Consistent marginals for the spin-(1, ½) XXZ two-leg ladder with single-ion anisotropy

Each cell n ∈ ℤ has spins aₙ and bₙ of lengths 1 and ½ (ħ = 1), and

H = Σₙ [aˣₙaˣₙ₊₁ + aʸₙaʸₙ₊₁ + bˣₙbˣₙ₊₁ + bʸₙbʸₙ₊₁ − 0.5 [aᶻₙaᶻₙ₊₁ + bᶻₙbᶻₙ₊₁ + (aᶻₙ)²] + 1.5 (aˣₙbˣₙ + aʸₙbʸₙ) − 0.75 aᶻₙbᶻₙ].

Bound the ground-state energy per cell, e, by requiring a cluster's density matrix to look translation invariant.

Gaps and percentages come from the printed, rounded numbers, unless stated otherwise.

On the consecutive sites a₁, b₁, a₂, b₂, a₃ (written a₁…a₃), sharing each term equally among its copies gives

K = (1/2) (aˣ₁aˣ₂ + aʸ₁aʸ₂ + aˣ₂aˣ₃ + aʸ₂aʸ₃) + bˣ₁bˣ₂ + bʸ₁bʸ₂ − (1/4) (aᶻ₁aᶻ₂ + aᶻ₂aᶻ₃) − (1/2) bᶻ₁bᶻ₂ + (3/4) (aˣ₁bˣ₁ + aʸ₁bʸ₁ + aˣ₂bˣ₂ + aʸ₂bʸ₂) − (3/8) (aᶻ₁bᶻ₁ + aᶻ₂bᶻ₂) − (1/6) [(aᶻ₁)² + (aᶻ₂)² + (aᶻ₃)²],

whose translates add up to H. The lowest sectors of K begin at −2.39285 for total Sᶻ = 0 (26 states), −2.349 for ±1 (22) and −2.200 for ±2 (13). So e ≥ −2.39285 (bounds are verified and rounded outwards). Averaged over translations, the true state has the same reduced density matrix (marginal) on a₁b₁a₂ and a₂b₂a₃, and minimizing ⟨K⟩ under that condition raises the bound to −2.38504. To see what matters, each row below requires one more operator to have the same mean on all its copies in the cluster. Each was picked for its gain and simplicity, from up to 13 tried at that step.

operator | copies' means in the previous optimal density matrix | e ≥ | part of the full gain so far | lost if only this row is dropped (from unrounded values)
aˣₙaˣₙ₊₁ + aʸₙaʸₙ₊₁ | −1.135, −1.189 | −2.38932 | 45% | 0.9%
bᶻₙaᶻₙ₊₁ | −0.046, −0.069 | −2.38789 | 64% | 10%
(aᶻₙ)² | 0.496, 0.489, 0.464 | −2.38723 | 72% | 9%
bˣₙaˣₙ₊₁ + bʸₙaʸₙ₊₁ | 0.551, 0.548 | −2.38613 | 86% | 8%
{bₙ·aₙ, aₙ·aₙ₊₁} (anticommutator) | 1.398, 1.447 | −2.38596 | 88% | 8%
aˣₙbˣₙ(aᶻₙ₊₁)² + aʸₙbʸₙ(aᶻₙ₊₁)² | −0.267, −0.263 | −2.38576 | 91% | 6%
(aₙ·aₙ₊₁)² | 2.381, 2.401 | −2.38546 | 95% | 4%

The multipliers of these conditions add terms that cancel between translates. Rounded, they give the certificate

K′ = 0.41 (aˣ₁aˣ₂ + aʸ₁aʸ₂) + 0.59 (aˣ₂aˣ₃ + aʸ₂aʸ₃) + bˣ₁bˣ₂ + bʸ₁bʸ₂ − 0.25 aᶻ₁aᶻ₂ − 0.25 aᶻ₂aᶻ₃ − 0.5 bᶻ₁bᶻ₂ + 0.75 (aˣ₁bˣ₁ + aʸ₁bʸ₁) + 0.75 (aˣ₂bˣ₂ + aʸ₂bʸ₂) − 0.375 aᶻ₁bᶻ₁ − 0.375 aᶻ₂bᶻ₂ − 0.1 (aᶻ₁)² − 0.26 (aᶻ₂)² − 0.14 (aᶻ₃)² + 0.66 bᶻ₁aᶻ₂ − 0.66 bᶻ₂aᶻ₃ + 0.6 (bˣ₁aˣ₂ + bʸ₁aʸ₂) − 0.6 (bˣ₂aˣ₃ + bʸ₂aʸ₃) − 0.04 {b₁·a₁, a₁·a₂} + 0.04 {b₂·a₂, a₂·a₃} − 0.29 [aˣ₁bˣ₁(aᶻ₂)² + aʸ₁bʸ₁(aᶻ₂)²] + 0.29 [aˣ₂bˣ₂(aᶻ₃)² + aʸ₂bʸ₂(aᶻ₃)²] − 0.03 (a₁·a₂)² + 0.03 (a₂·a₃)².

The lowest sectors of K′ begin at −2.385479 for total Sᶻ = 0, −2.385695 for ±1 and −2.233 for ±2. So e ≥ −2.38570. The last row's −2.38546 uses the multipliers before rounding, and the full −2.38504 uses all the conditions, in separate certificates.

Matrix-product states of bond dimension χ give e ≤ −2.309 (χ = 2), −2.317 (χ = 4) and −2.318 (χ = 8 to 32). The best product state found has −2.2614, so the correlation energy is about 0.0566. The table's three lower bounds impose no condition, equal means for the terms of H, and equal marginals. The gap from the third to −2.318 is given relative to the correlation energy.

best cluster tried of each length | states | no condition | terms of H | marginals | gap | time
a₁…b₂ | 36 | −2.449 | −2.449 | −2.449 | 231% | 0.4 s
a₁…a₃ | 108 | −2.39285 | −2.389 | −2.38504 | 118% | 0.1 s
a₁…b₃ | 216 | −2.371 | −2.366 | −2.366 | 85% | 0.2 s
a₁…a₄ | 648 | −2.359 | −2.35201 | −2.352 | 60% | 1 s

Hence −2.352 ≤ e ≤ −2.318. The lower bound comes from the marginals on a₁…a₄, by a separate certificate that is not printed. On a₁…a₄, operators outside H close 0.03% of the gap left at −2.35201.

uncertified mean (a selection) | optimum on 5 spins | on 7 | trial state
aˣₙaˣₙ₊₁ + aʸₙaʸₙ₊₁ | −1.160 | −1.101 | −1.060
bˣₙbˣₙ₊₁ + bʸₙbʸₙ₊₁ | −0.307 | −0.273 | −0.266
aᶻₙaᶻₙ₊₁ | −0.178 | −0.122 | −0.089
bᶻₙbᶻₙ₊₁ | −0.057 | −0.027 | −0.022
aˣₙbˣₙ + aʸₙbʸₙ | −0.561 | −0.574 | −0.563
aᶻₙbᶻₙ | −0.068 | −0.081 | −0.070
(aᶻₙ)² | 0.490 | 0.504 | 0.515
bᶻₙaᶻₙ₊₁ | −0.061 | −0.037 | −0.027

The optimum has entropy 0.11 bits on a₁…a₃ but 1.71 on a₁b₁a₂, a drop that no translation-invariant state can have. On a₁…a₄ the drop is 0.83 bits.

With coefficient g on O = (aᶻₙ)², equal marginals within a₁…b₃ and freshly optimized trial states with χ ≤ 16 give:

g | e ≥ | e ≤ | product state | gap | ⟨O⟩ at the optimum | in the trial state
−0.25 | −2.244 | −2.192 | −2.128 | 81% | 0.479 | 0.492
−0.5 | −2.366 | −2.318 | −2.2614 | 85% | 0.500 | 0.515
−0.75 | −2.494 | −2.450 | −2.401 | 90% | 0.522 | 0.538
−1 | −2.627 | −2.587 | −2.545 | 95% | 0.543 | 0.561
−1.5 | −2.909 | −2.880 | −2.852 | 104% | 0.587 | 0.610